Forces and potentials from energy bounds for ¹A₁, ³B₂ and ¹B₂ in B₃¹³⁺ (isosceles triangle with apex angle 120°, R = 1 bohr)

Two electrons move in the continuum around fixed nuclei: B(1) and B(3) are each a distance R from B(2), at an angle of 120°, where R = 1. In atomic units Ĥ = h₁ + h₂ + 1/r₁₂, with h = −∇²/2 − 5/r_B(1) − 5/r_B(2) − 5/r_B(3). Energies omit the nuclear repulsion, 2·25/1 + 25/1.732 ≈ 64.434. The point group is C2v, with B(1) at (0, 0.87, −0.17), B(2) at (0, 0, 0.33) and B(3) at (0, −0.87, −0.17). In each of the sectors ¹A₁ (totally symmetric), ³B₂ (transforming like y) and ¹B₂, the levels are E₀ ≤ E₁ ≤ …, with each multiplet counted once. What does an enclosure of E₀ prove about the exact state?

Bounds are rounded outwards (lower ones and ρ down, upper ones up), and the factor 2λ + 2c − s is rounded up. Relative widths come from the printed numbers.

Certified lower bounds on the levels of h include −22.790 (1a₁), −20.533 (1b₂), −20.192 (2a₁) and −11.624 (2b₂). Their sums bound the levels of Ĥ, as the repulsion is positive. Bazley's projection, 1/r₁₂ ≥ (Q r₁₂ Q)⁻¹ with Q spanned by the pairs of 38 orbitals, restores part of it:

sector | some low configurations without repulsion | Bazley's E₀ ≥ | Bazley's E₁ ≥
¹A₁ | (1a₁)² −45.580, 1a₁ 2a₁ −42.982, (1b₂)² −41.066 | −43.430 | −41.353
³B₂ | 1a₁ 1b₂ −43.323, 1b₂ 2a₁ −40.725, 1a₁ 2b₂ −34.414 | −42.344 | −40.060
¹B₂ | 1a₁ 1b₂ −43.323, 1b₂ 2a₁ −40.725, 1a₁ 2b₂ −34.414 | −42.157 | −38.165

A normalized ψ of K correlated Gaussians has λ = ⟨Ĥ⟩ and r = (Ĥ − λ)ψ. Even with half its kinetic energy, h is certified to stay above −42. So with T the electrons' kinetic energy and any s > 0, Ĥ + c ≥ (T + s)/2 for c = 84 + s/2. Given ρ ≤ E₁ and μ ≥ ⟨r|(Ĥ + c)⁻¹|r⟩, the weighted Temple inequality bounds λ − E₀ by ε = μ(ρ + c)/(ρ − λ). Where Bazley's bound on E₀ is closer, ε is the distance to that. The part χ of ψ orthogonal to the exact state lies above ρ and has ⟨χ|Ĥ − E₀|χ⟩ ≤ ε, so ‖χ‖² ≤ b = ε/(ρ − λ) and ⟨χ|T|χ⟩ ≤ τ = 2ε + (2λ + 2c − s)b. By hydrogen's inequality ⟨χ|1/r|χ⟩ ≤ ‖χ‖‖∇χ‖, its 1/r₁₂ is at most √(bτ), and its Σ1/r over both electrons twice that. For an operator A ≥ 0, √⟨A⟩ obeys the triangle inequality, so the exact mean lies between the two values (√⟨ψ|A|ψ⟩ ± √⟨χ|A|χ⟩)², once the larger is divided by 1 − b. Each step is rounded outwards, with μ covering the rounding of λ, and each ± has one more unit in its last digit for the rounding of the root before it.

¹A₁ has ρ = −41.36, s = 20 and c = 94. Some smaller bases give:

K | λ | μ | ε | b | τ | √(T in ψ) ± √τ | exact T
32 | −43.243 | 0.0210 | 0.187 | 0.0994 | 8.48 | 4.55 ± 2.93 | [2, 63]
64 | −43.2514 | 0.00219 | 0.0610 | 0.0323 | 2.76 | 4.55 ± 1.68 | [8, 41]
128 | −43.25223 | 0.000187 | 0.00521 | 0.00276 | 0.236 | 4.547 ± 0.487 | [16.4, 25.5]

At K = 256 (59 s), λ = −43.252296 and μ = 2.09×10⁻⁵. Rounding up, ε = 0.000582, b = 0.000582/1.892296 = 0.000308, τ = 2·0.000582 + 81.50·0.000308 = 0.0263 and √(bτ) = 0.00285.

A | mean in ψ | its root ± √(bound in χ) | exact mean | relative width
T | 20.6798 | 4.548 ± 0.164 | [19.2, 22.3] | 15%
1/r₁₂ | 1.79079 | 1.3382 ± 0.0535 | [1.65, 1.94] | 16%
Σ1/r_B(1) | 3.02566 | 1.7394 ± 0.0756 | [2.76, 3.30] | 18%
Σ1/r_B(2) | 7.09324 | 2.6633 ± 0.0756 | [6.69, 7.51] | 12%

³B₂ has ρ = −40.06, s = 20 and c = 94. Some smaller bases give:

K | λ | μ | ε | b | τ | √(T in ψ) ± √τ | exact T
32 | −42.272 | 0.00953 | 0.072 | 0.0326 | 2.87 | 4.87 ± 1.71 | [9, 45]
64 | −42.2757 | 0.000916 | 0.0223 | 0.0101 | 0.888 | 4.874 ± 0.944 | [15, 35]
128 | −42.27608 | 9.45×10⁻⁵ | 0.00231 | 0.00105 | 0.0923 | 4.874 ± 0.305 | [20.8, 26.9]

At K = 256 (57 s), λ = −42.276114 and μ = 1.66×10⁻⁵. Rounding up, ε = 0.000405, b = 0.000405/2.216114 = 0.000183, τ = 2·0.000405 + 83.45·0.000183 = 0.0161 and √(bτ) = 0.00172.

A | mean in ψ | its root ± √(bound in χ) | exact mean | relative width
T | 23.7529 | 4.874 ± 0.128 | [22.5, 25.1] | 11%
1/r₁₂ | 0.96678 | 0.9832 ± 0.0416 | [0.88, 1.06] | 19%
Σ1/r_B(1) | 4.00665 | 2.0017 ± 0.0588 | [3.77, 4.25] | 12%
Σ1/r_B(2) | 5.38586 | 2.3207 ± 0.0588 | [5.11, 5.67] | 10%

¹B₂ has ρ = −38.17, s = 20 and c = 94. Some smaller bases give:

K | λ | μ | ε | b | τ | √(T in ψ) ± √τ | exact T
32 | −42.072 | 0.00919 | 0.085 | 0.0218 | 2.00 | 4.96 ± 1.43 | [12, 42]
64 | −42.0754 | 0.00101 | 0.0145 | 0.00372 | 0.341 | 4.958 ± 0.585 | [19, 31]
128 | −42.07576 | 9.62×10⁻⁵ | 0.00138 | 0.000354 | 0.0325 | 4.958 ± 0.182 | [22.8, 26.5]

At K = 256 (58 s), λ = −42.075799 and μ = 1.47×10⁻⁵. Rounding up, ε = 0.000211, b = 0.000211/3.905799 = 5.41×10⁻⁵, τ = 2·0.000211 + 83.85·5.41×10⁻⁵ = 0.00496 and √(bτ) = 0.000519.

A | mean in ψ | its root ± √(bound in χ) | exact mean | relative width
T | 24.58136 | 4.9580 ± 0.0706 | [23.8, 25.3] | 6.1%
1/r₁₂ | 1.11870 | 1.0577 ± 0.0229 | [1.070, 1.168] | 8.8%
Σ1/r_B(1) | 3.83772 | 1.9590 ± 0.0324 | [3.71, 3.97] | 6.8%
Σ1/r_B(2) | 5.87973 | 2.4248 ± 0.0324 | [5.72, 6.04] | 5.4%

The total energy E is E₀ ∈ [λ − ε, λ] plus the centres' own [64.4337, 64.4338]. The virial theorem gives the force on a uniform stretch, −R dE/dR = E + ⟨T⟩:

state | E | E + ⟨T⟩ | dE/dR | the frame tends to
¹A₁ | [21.1808, 21.1816] | [40.3808, 43.4816] | [−43.5, −40.3] | expand
³B₂ | [22.1571, 22.1577] | [44.6571, 47.2577] | [−47.3, −44.6] | expand
¹B₂ | [22.3576, 22.3581] | [46.1576, 47.6581] | [−47.7, −46.1] | expand

The exact means are ordered (with overlapping ones in braces) as follows.
T: ¹A₁ < {³B₂, ¹B₂}
1/r₁₂: ³B₂ < ¹B₂ < ¹A₁
Σ1/r_B(1): ¹A₁ < {¹B₂, ³B₂}
Σ1/r_B(2): ³B₂ < ¹B₂ < ¹A₁